Particular solutions in a convex pentagon

The vertices are A(0, 0), B(6, 0), C(7, 5), D(6, 5) and E(0, 2), anticlockwise. Enclose the lowest eigenvalues of the continuum −∇² with hard walls.

Bounds are rounded outwards (lower ones down, upper ones up), and the relative error ε is rounded up.

In polar coordinates about a corner, with θ = 0 on the next side and continuous across the polygon, write [ν] = J_ν(1.01r) sin νθ. If ν is a multiple of 180°/angle, this vanishes on both adjacent sides. The sum u of the terms below solves −∇²u = 1.01²u exactly, and is fitted to be small on the walls. Every fit starts from an accurate finite-element estimate of the level.

corner | angle | terms | r, θ at (4, 2) | value there
A | 90° | −0.8[2] − 0.94[4] | 4.472, 26.6° | −0.452
B | 101.31° | 2.07[1.777] − 0.35[3.553] | 2.828, 56.3° | 1.044
C | 78.69° | −1[2.287] + 0.58[4.575] | 4.243, 45.0° | −0.415
D | 153.43° | 0.1[1.173] + 0.42[2.346] − 0.18[3.519] | 3.606, 29.7° | 0.137
E | 116.57° | 0.34[1.544] − 1.55[3.088] − 0.02[4.633] | 4.000, 90.0° | 0.690

side | u at its midpoint, corner by corner | proved bound on its size along the side
AB | 0.0533 − 0.1087 + 0.0499 = −0.0055 | 0.015
BC | 0.0207 + 0.0887 − 0.1032 = 0.0062 | 0.0089
CD | 0.1066 − 0.0759 − 0.0321 = −0.0014 | 0.0057
DE | −0.0272 + 0.1550 − 0.1286 = −0.0008 | 0.015
EA | −0.1374 + 0.1716 − 0.0309 = 0.0033 | 0.011

On the disc of radius 1.75 about (4, 2), the angular mean of u is 1.004 J₀(1.01r), whose square integrates to 1.004²π×1.75²(J₀² + J₁²), with J₀ = 0.359 and J₁ = 0.581 at the rim. So ‖u‖ ≥ 2.12. Then ε = (wall maximum)√area/‖u‖ ≤ 0.015√23.5/2.12 ≤ 0.035, and Moler–Payne puts a level between 1.01²/(1 ± ε), in [0.985, 1.058]. It is λ₁, since finite elements prove λ₂ ≥ 1.85. Longer sums, with the wavenumber refitted, give:

terms | relative error ε | lower | upper | time
16 | 0.014 | 1.012 | 1.042 | 0.2 s
24 | 0.00053 | 1.0261 | 1.0273 | 0.3 s
32 | 3.5×10⁻⁵ | 1.026668 | 1.026741 | 0.4 s
40 | 1.2×10⁻⁵ | 1.026691 | 1.026717 | 0.4 s
48 | 1.3×10⁻⁶ | 1.0267029 | 1.0267057 | 0.6 s

With one corner left out and all 32 terms placed at the others, ε is 0.0051 without B (ν = 1.777), 0.0051 without E (ν = 1.544), 0.0042 without D (ν = 1.173), 0.00026 without A (ν = 2) and 0.00020 without C (ν = 2.287).

Higher levels are enclosed in the same way, and numbered by finite-element bounds on their neighbours.

level | the one before ≤ | the next ≥ | ε, 48 terms | enclosure
2 | 1.03 | 2.73 | 2.8×10⁻⁶ | 1.866271 to 1.866283
3 | 1.87 | 3.18 | 9.1×10⁻⁶ | 2.763035 to 2.763086
4 | 2.77 | 4.00 | 3.5×10⁻⁶ | 3.224222 to 3.224245